Local energies for two electrons on a graph of six sites and nine bonds

The bonds ⟨ij⟩ are 1–2, 1–3, 2–4, 3–4, 3–5, 3–6, 4–5, 4–6, 5–6. An up and a down electron hop with amplitude −t, and have energy U on the same site and V on bonded sites. Enclose the lowest eigenvalue E₀ for
  (a) t = 1; U = 6; V = −1
  (b) t = 1; U = 2; V = −1
  (c) t = 3 on 3–4 and 1 elsewhere; U = 6; V = 0

Bounds are rounded outwards (lower ones down, upper ones up). Percentages come from the rounded numbers as printed.

(a) Let ψ depend on the particles' sites, in the order named. No off-diagonal element is positive, so by Perron–Frobenius some ground state is nonnegative and has every symmetry. Up to the site permutations (5 6) and (1 2)(3 4), and exchanging the electrons, the amplitudes (with their weights) are ψ₁ on [1,1] (2), ψ₂ on [1,2] (2), ψ₃ on [1,3] (4), ψ₄ on [1,4] (4), ψ₅ on [1,5] (8), ψ₆ on [3,3] (2), ψ₇ on [3,4] (2), ψ₈ on [3,5] (8), ψ₉ on [5,5] (2), ψ₁₀ on [5,6] (2). The weight w counts the configurations that share an amplitude. H is symmetric for the squared norm Σ wψ², and ⟨H⟩ = Σ wψ(Hψ)/Σ wψ². On the amplitudes, H acts as
  (Hψ)₁ = 6ψ₁ − 2ψ₂ − 2ψ₃
  (Hψ)₂ = −2ψ₁ − ψ₂ − 2ψ₄
  (Hψ)₃ = −ψ₁ − ψ₃ − 2ψ₄ − 2ψ₅ − ψ₆
  (Hψ)₄ = −ψ₂ − 2ψ₃ − 2ψ₅ − ψ₇
  (Hψ)₅ = −ψ₃ − ψ₄ − 2ψ₅ − ψ₈
  (Hψ)₆ = −2ψ₃ + 6ψ₆ − 2ψ₇ − 4ψ₈
  (Hψ)₇ = −2ψ₄ − 2ψ₆ − ψ₇ − 4ψ₈
  (Hψ)₈ = −ψ₅ − ψ₆ − ψ₇ − 3ψ₈ − ψ₉ − ψ₁₀
  (Hψ)₉ = −4ψ₈ + 6ψ₉ − 2ψ₁₀
  (Hψ)₁₀ = −4ψ₈ − 2ψ₉ − ψ₁₀
The row sums are 2, −5, −7, −6, −5, −2, −9, −8, 0, −7, so E₀ ≥ −9 (Gershgorin).

For any positive ψ, the lowest level is a weighted average of the entry-by-entry ratios Hψ/ψ, as the overlap of ψ with that nonnegative ground state shows. So the least ratio is a lower bound (Barta), while ⟨H⟩ is an upper bound. ψ = (1, 1, 2, 2, 2, 3, 5, 4, 2, 4) gives Hψ = (0, −7, −14, −14, −12, −12, −31, −28, −12, −24), with ratios 0, −7, −7, −7, −6, −4, −6.2, −7, −6, −6. The least gives E₀ ≥ −7, and ⟨H⟩ = (−14 − 112 − 112 − 192 − 72 − 310 − 896 − 48 − 192)/(2 + 2 + 16 + 16 + 32 + 18 + 50 + 128 + 8 + 32) = −487/76 ≤ −6.4078.

ψ = (3, 5, 9, 9, 8, 10, 19, 17, 8, 16) gives Hψ = (−10, −29, −56, −58, −51, −64, −125, −112, −52, −100), with ratios of about −3.33, −5.8, −6.22, −6.44, −6.375, −6.4, −6.58, −6.59, −6.5, −6.25. The least gives E₀ ≥ −112/17 ≥ −6.5883, and ⟨H⟩ = (−60 − 290 − 2016 − 2088 − 3264 − 1280 − 4750 − 15232 − 832 − 3200)/(18 + 50 + 324 + 324 + 512 + 200 + 722 + 2312 + 128 + 512) ≤ −6.4704.

Hence −6.5883 ≤ E₀ ≤ −6.4704, a gap of 2.2% of the trial energy's depth below the best unsymmetrized configuration (at −1). Numerically (uncertified) E₀ ≈ −6.4810, so the lower bound has 91% of the slack.

(b) Now
  (Hψ)₁ = 2ψ₁ − 2ψ₂ − 2ψ₃
  (Hψ)₂ = −2ψ₁ − ψ₂ − 2ψ₄
  (Hψ)₃ = −ψ₁ − ψ₃ − 2ψ₄ − 2ψ₅ − ψ₆
  (Hψ)₄ = −ψ₂ − 2ψ₃ − 2ψ₅ − ψ₇
  (Hψ)₅ = −ψ₃ − ψ₄ − 2ψ₅ − ψ₈
  (Hψ)₆ = −2ψ₃ + 2ψ₆ − 2ψ₇ − 4ψ₈
  (Hψ)₇ = −2ψ₄ − 2ψ₆ − ψ₇ − 4ψ₈
  (Hψ)₈ = −ψ₅ − ψ₆ − ψ₇ − 3ψ₈ − ψ₉ − ψ₁₀
  (Hψ)₉ = −4ψ₈ + 2ψ₉ − 2ψ₁₀
  (Hψ)₁₀ = −4ψ₈ − 2ψ₉ − ψ₁₀
The row sums are −2, −5, −7, −6, −5, −6, −9, −8, −4, −7, so E₀ ≥ −9.

ψ = (1, 1, 2, 2, 2, 3, 4, 4, 3, 4) gives Hψ = (−4, −7, −14, −13, −12, −22, −30, −28, −18, −26), with ratios of about −4, −7, −7, −6.5, −6, −7.33, −7.5, −7, −6, −6.5. The least gives E₀ ≥ −15/2 = −7.5, and ⟨H⟩ = (−8 − 14 − 112 − 104 − 192 − 132 − 240 − 896 − 108 − 208)/(2 + 2 + 16 + 16 + 32 + 18 + 32 + 128 + 18 + 32) = −1007/148 ≤ −6.8040.

ψ = (2, 3, 5, 5, 4, 8, 11, 10, 7, 9) gives Hψ = (−12, −17, −33, −32, −28, −56, −77, −69, −44, −63), with ratios of about −6, −5.67, −6.6, −6.4, −7, −7, −7, −6.9, −6.29, −7. The least gives E₀ ≥ −7, and ⟨H⟩ = (−48 − 102 − 660 − 640 − 896 − 896 − 1694 − 5520 − 616 − 1134)/(8 + 18 + 100 + 100 + 128 + 128 + 242 + 800 + 98 + 162) = −6103/892 ≤ −6.8419.

Hence −7 ≤ E₀ ≤ −6.8419, a gap of 2.7% of the trial energy's depth below the best unsymmetrized configuration (at −1). Numerically E₀ ≈ −6.8541, so the lower bound has 92% of the slack.

(c) Now
  (Hψ)₁ = 6ψ₁ − 2ψ₂ − 2ψ₃
  (Hψ)₂ = −2ψ₁ − 2ψ₄
  (Hψ)₃ = −ψ₁ − 4ψ₄ − 2ψ₅ − ψ₆
  (Hψ)₄ = −ψ₂ − 4ψ₃ − 2ψ₅ − ψ₇
  (Hψ)₅ = −ψ₃ − ψ₄ − 2ψ₅ − ψ₈
  (Hψ)₆ = −2ψ₃ + 6ψ₆ − 6ψ₇ − 4ψ₈
  (Hψ)₇ = −2ψ₄ − 6ψ₆ − 4ψ₈
  (Hψ)₈ = −ψ₅ − ψ₆ − ψ₇ − 4ψ₈ − ψ₉ − ψ₁₀
  (Hψ)₉ = −4ψ₈ + 6ψ₉ − 2ψ₁₀
  (Hψ)₁₀ = −4ψ₈ − 2ψ₉
The row sums are 2, −4, −8, −8, −5, −6, −12, −9, 0, −6, so E₀ ≥ −12.

ψ = (1, 1, 2, 2, 2, 3, 4, 3, 2, 2) gives Hψ = (0, −6, −16, −17, −11, −22, −34, −25, −4, −16), with ratios of about 0, −6, −8, −8.5, −5.5, −7.33, −8.5, −8.33, −2, −8. The least gives E₀ ≥ −17/2 = −8.5, and ⟨H⟩ = (−12 − 128 − 136 − 176 − 132 − 272 − 600 − 16 − 64)/(2 + 2 + 16 + 16 + 32 + 18 + 32 + 72 + 8 + 8) = −768/103 ≤ −7.4563.

ψ = (2, 3, 9, 9, 6, 14, 20, 14, 6, 9) gives Hψ = (−12, −22, −64, −71, −44, −110, −158, −111, −38, −68), with ratios of about −6, −7.33, −7.11, −7.89, −7.33, −7.86, −7.9, −7.93, −6.33, −7.56. The least gives E₀ ≥ −111/14 ≥ −7.9286, and ⟨H⟩ = (−48 − 132 − 2304 − 2556 − 2112 − 3080 − 6320 − 12432 − 456 − 1224)/(8 + 18 + 324 + 324 + 288 + 392 + 800 + 1568 + 72 + 162) = −7666/989 ≤ −7.7512.

Hence −7.9286 ≤ E₀ ≤ −7.7512, a gap of 2.3% of the trial energy's depth below the best unsymmetrized configuration (at 0). Numerically E₀ ≈ −7.7692, so the lower bound has 90% of the slack.